The best shape of cluster for the t–J model on a chain with pentagons and three sites per cell at n = 1/2

Spin-½ electrons move on an infinite one-dimensional lattice with sites A, B and C in each cell, and the operators c are projected so that no site is doubly occupied. Each cell's bonds, with the far end's cell offset in brackets, are of three types:
  α: A–B
  β: B–C, C–B(1)
  γ: A–A(1)
Coordination numbers are 3 for A and B, and 2 for C.

  H = Σ_bonds [−t T_ij + J(S_i·S_j − (1/4) n_i n_j)],

with T_ij = Σ_σ (c†_iσ c_jσ + h.c.), n_i = n_i↑ + n_i↓ and S_i the spin at i. Here t = 1 and J = 1.5. There are n = 1/2 electrons per site, or 3/2 per cell, and e is the ground-state energy per site.

Which of these clusters of eight sites gives the highest lower bound on e? Sites are named by position, so B1 is site B of cell 1.
  (a) A0 B0 C0 A1 A2 A3 A4 A5
  (b) A0 A1 A2 B2 C2 A3 A4 A5
  (c) A0 B0 C0 A1 A2 A3 B3 A4
  (d) A0 A1 B1 A2 C2 A3 B3 C3
  (e) A0 B0 C0 A1 C1 A2 B2 C2
  (f) A0 B0 A1 B1 C1 A2 B2 A3
  (g) A0 C0 A1 B1 C1 A2 B2 C2
  (h) B0 C0 A1 B1 C1 A2 B2 C2
  (i) A0 B0 C0 A1 B1 C1 A2 B2

Bounds are rounded outwards (lower ones down, upper ones up). Gaps come from the printed numbers.

Averaging a ground state over the lattice's symmetries keeps its energy and gives equivalent terms equal means. So if a cluster operator h has the same total coefficient, for each type of term, as one cell of H − μ Σ n_i, then 3e − 1.5μ = ⟨h⟩, which is at least the lowest level λ of h over all sectors of particle number and Sᶻ. Each bound has its own best μ, and a cluster's means refer to a mixture of the lowest states of h with the right density. A cell has one α bond, two β bonds and one γ bond, so with the sites numbered as listed, equal weights are:
cluster | bonds | shape | weight of a bond (α, β, γ) | of a site (A, B, C)
(a) | α 12, β 23, γ 14 45 56 67 78 | path | 1, 2, 1/5 | 1/6, 1, 1
(b) | α 34, β 45, γ 12 23 36 67 78 | tree | 1, 2, 1/5 | 1/6, 1, 1
(c) | α 12 67, β 23, γ 14 45 56 68 | tree | 1/2, 2, 1/4 | 1/5, 1/2, 1
(d) | α 23 67, β 57 78, γ 12 24 46 | tree | 1/2, 1, 1/3 | 1/4, 1/2, 1/2
(e) | α 12 67, β 23 57 78, γ 14 46 | tree | 1/2, 2/3, 1/2 | 1/3, 1/2, 1/3
(f) | α 12 34 67, β 45 57, γ 13 36 68 | 5-ring, three dangling sites | 1/3, 1, 1/3 | 1/4, 1/3, 1
(g) | α 34 67, β 24 45 57 78, γ 13 36 | 5-ring, three dangling sites | 1/2, 1/2, 1/2 | 1/3, 1/2, 1/3
(h) | α 34 67, β 12 24 45 57 78, γ 36 | 5-ring, three dangling sites | 1/2, 2/5, 1 | 1/2, 1/3, 1/3
(i) | α 12 45 78, β 23 35 56 68, γ 14 47 | two 5-rings | 1/3, 1/2, 1/2 | 1/3, 1/3, 1/2

Upper bounds come from trial states. Uncorrelated sites, filled at random, have energy −0.125. A Fermi sea with one fixed spin direction on each site (a net spin of 0.25 per site) gives e ≤ −0.7100. Matrix-product states of bond dimension 16, 40 and 100 give e ≤ −0.9284, −0.9425 and −0.9481. A gap is the distance from a lower bound to −0.9481, relative to the energy −0.125 + 0.9481 = 0.8231 gained over the uncorrelated sites.

Each bound is at its best μ. N lists the particle numbers in one optimal mixture, with uncertified probabilities.
cluster | equal weights | optimized weights | gap | N | seconds
(a) | −1.2680 | −1.1910 | 30% | 3 (0.08), 4 (0.82), 5 (0.10) | 1
(b) | −1.2532 | −1.1570 | 25% | 3 (0.20), 4 (0.80) | 1
(c) | −1.2971 | −1.1906 | 29% | 4 (0.93), 5 (0.07) | 1
(d) | −1.2312 | −1.1399 | 23% | 4 (0.94), 5 (0.06) | 1
(e) | −1.1646 | −1.1403 | 23% | 3 (0.11), 4 (0.84), 5 (0.05) | 0.7
(f) | −1.1464 | −1.0598 | 14% | 2 (0.08), 3 (0.15), 4 (0.48), 5 (0.29) | 0.8
(g) | −1.0649 | −1.0153 | 8.2% | 3 (0.074), 4 (0.871), 5 (0.055) | 0.7
(h) | −1.0920 | −1.0423 | 11% | 3 (0.21), 4 (0.69), 5 (0.10) | 0.5
(i) | −1.0285 | −1.0052 | 6.9% | 3 (0.10), 4 (0.72), 5 (0.18) | 0.6

Cluster (i) is best either way. Here a cluster with more bonds always gives the better optimized bound. Reweighting helps (c) most, by 0.1065.

The weights of (a), at μ = −1.65, round to
  h = −T_12 − 2 T_23 − 0.49 T_14 − 0.34 T_45 − 0.14 T_56 − 0.03 T_67 + 1.5 S_1·S_2 + 3 S_2·S_3 + 0.8 S_1·S_4 + 0.58 S_4·S_5 + 0.14 S_5·S_6 − 0.02 S_6·S_7 − 0.375 n_1 n_2 − 0.75 n_2 n_3 − 0.29 n_1 n_4 + 0.025 n_4 n_5 − 0.1 n_5 n_6 − 0.01 n_6 n_7 + 1.03 n_1 + 0.37 n_4 + 0.17 n_5 + 0.08 n_6 + 1.65 n_2 + 1.65 n_3.
With 0, 1, 2, … electrons the lowest levels are about 0.00, −0.71, −1.054, −1.098, −1.098, −1.098, −1.073, −0.84, 0.27. The proved minimum gives e ≥ [−1.0982 − 1.65 × 1.5]/3 ≥ −1.1911. A separate certificate, not shown, has less rounded coefficients, and its own minimum over all particle numbers gives −1.1910.

The weights of (g), at μ = −1.17, round to
  h = −0.54 T_34 − 0.46 T_67 − 0.37 T_24 − 0.69 T_45 − 0.64 T_57 − 0.3 T_78 − 0.32 T_13 − 0.68 T_36 + 0.98 S_3·S_4 + 0.52 S_6·S_7 + 0.88 S_2·S_4 + 0.95 S_4·S_5 + 0.69 S_5·S_7 + 0.48 S_7·S_8 + 0.55 S_1·S_3 + 0.95 S_3·S_6 − 0.17 n_3 n_4 − 0.205 n_6 n_7 − 0.06 n_2 n_4 − 0.27 n_4 n_5 − 0.35 n_5 n_7 − 0.07 n_7 n_8 − 0.105 n_1 n_3 − 0.27 n_3 n_6 + 0.1 n_1 + 0.65 n_3 + 0.42 n_6 + 0.66 n_4 + 0.51 n_7 + 0.24 n_2 + 0.78 n_5 + 0.15 n_8.
The levels are about 0.00, −0.68, −1.23, −1.290, −1.294, −1.289, −1.260, −0.94, −0.32. The proved minimum gives e ≥ [−1.2936 − 1.17 × 1.5]/3 = −1.0162. A separate certificate with less rounded coefficients gives −1.0153.

For (i), at μ = −1.19, h is the sum over rows of the coefficient times the average of the operators.
operators | equal share | mean at equal shares (uncertified) | optimized coefficient, rounded
T_ij on α bonds, total −1:
  T_12, T_78 | 2/3 | 0.43 | −0.48
  T_45 | 1/3 | 0.36 | −0.52
T_ij on β bonds, total −2:
  T_23, T_68 | 1/2 | 0.64 | −0.69
  T_35, T_56 | 1/2 | 0.54 | −1.31
S_i·S_j on α bonds, total 1.5:
  S_1·S_2, S_7·S_8 | 2/3 | −0.14 | 0.3
  S_4·S_5 | 1/3 | −0.08 | 1.2
n_i n_j on α bonds, total −0.375:
  n_1 n_2, n_7 n_8 | 2/3 | 0.23 | −0.315
  n_4 n_5 | 1/3 | 0.28 | −0.06
S_i·S_j on β bonds, total 3:
  S_2·S_3, S_6·S_8 | 1/2 | −0.07 | 0.86
  S_3·S_5, S_5·S_6 | 1/2 | −0.09 | 2.14
n_i n_j on β bonds, total −0.75:
  n_2 n_3, n_6 n_8 | 1/2 | 0.11 | −0.52
  n_3 n_5, n_5 n_6 | 1/2 | 0.18 | −0.23
n_i on A, total 1.19:
  n_1, n_7 | 2/3 | 0.58 | 0.6
  n_4 | 1/3 | 0.58 | 0.59
n_i on B, total 1.19:
  n_2, n_8 | 2/3 | 0.44 | 0.48
  n_5 | 1/3 | 0.52 | 0.71
The terms that leave no choice add −(T_14 + T_47)/2 + 1.5(S_1·S_4 + S_4·S_7)/2 − 0.375(n_1 n_4 + n_4 n_7)/2 + 1.19(n_3 + n_6)/2.
The levels are about 0.00, −0.63, −1.15, −1.230, −1.230, −1.230, −1.16, −0.83, −0.24. The proved minimum gives e ≥ [−1.2305 − 1.19 × 1.5]/3 ≥ −1.0052. Equal weights let ⟨T_23⟩ exceed ⟨T_35⟩ by 0.10, and the optimum brings both to about 0.58.

The gap 0.0571 of (i) splits among the terms of H by the difference of their uncertified means:
term | coefficient per site | mean in the bound | in the best trial state | part of the gap
T_ij on α bonds | −1/3 | 0.3997 | 0.4509 | −0.017
T_ij on β bonds | −2/3 | 0.5832 | 0.5436 | 0.026
T_ij on γ bonds | −1/3 | 0.5482 | 0.4345 | 0.038
S_i·S_j on α bonds | 0.5 | −0.1196 | −0.1174 | 0.001
n_i n_j on α bonds | −0.125 | 0.2722 | 0.2670 | 0.001
S_i·S_j on β bonds | 1 | −0.0745 | −0.0723 | 0.002
n_i n_j on β bonds | −0.25 | 0.1462 | 0.1634 | −0.004
S_i·S_j on γ bonds | 0.5 | −0.1274 | −0.1009 | 0.013
n_i n_j on γ bonds | −0.125 | 0.2550 | 0.2801 | −0.003

Two shapes can share H, each adding its own λ. Pairing (i) with (a), (b), (c), (d), (e), (f), (g) or (h) gains nothing at this precision.

Result: −1.0052 ≤ e ≤ −0.9481, a gap of 6.9%. The lower bound comes from cluster (i), as worked above. The best mean-field energy found, −0.7100, is too high by 0.2381 to 0.2952.

With J set to zero, the optimized bounds become (a) −0.9633, (b) −0.9547, (c) −0.9633, (d) −0.8464, (e) −0.8521, (f) −0.8192, (g) −0.7848, (h) −0.8359 and (i) −0.7861, so now (g) is best.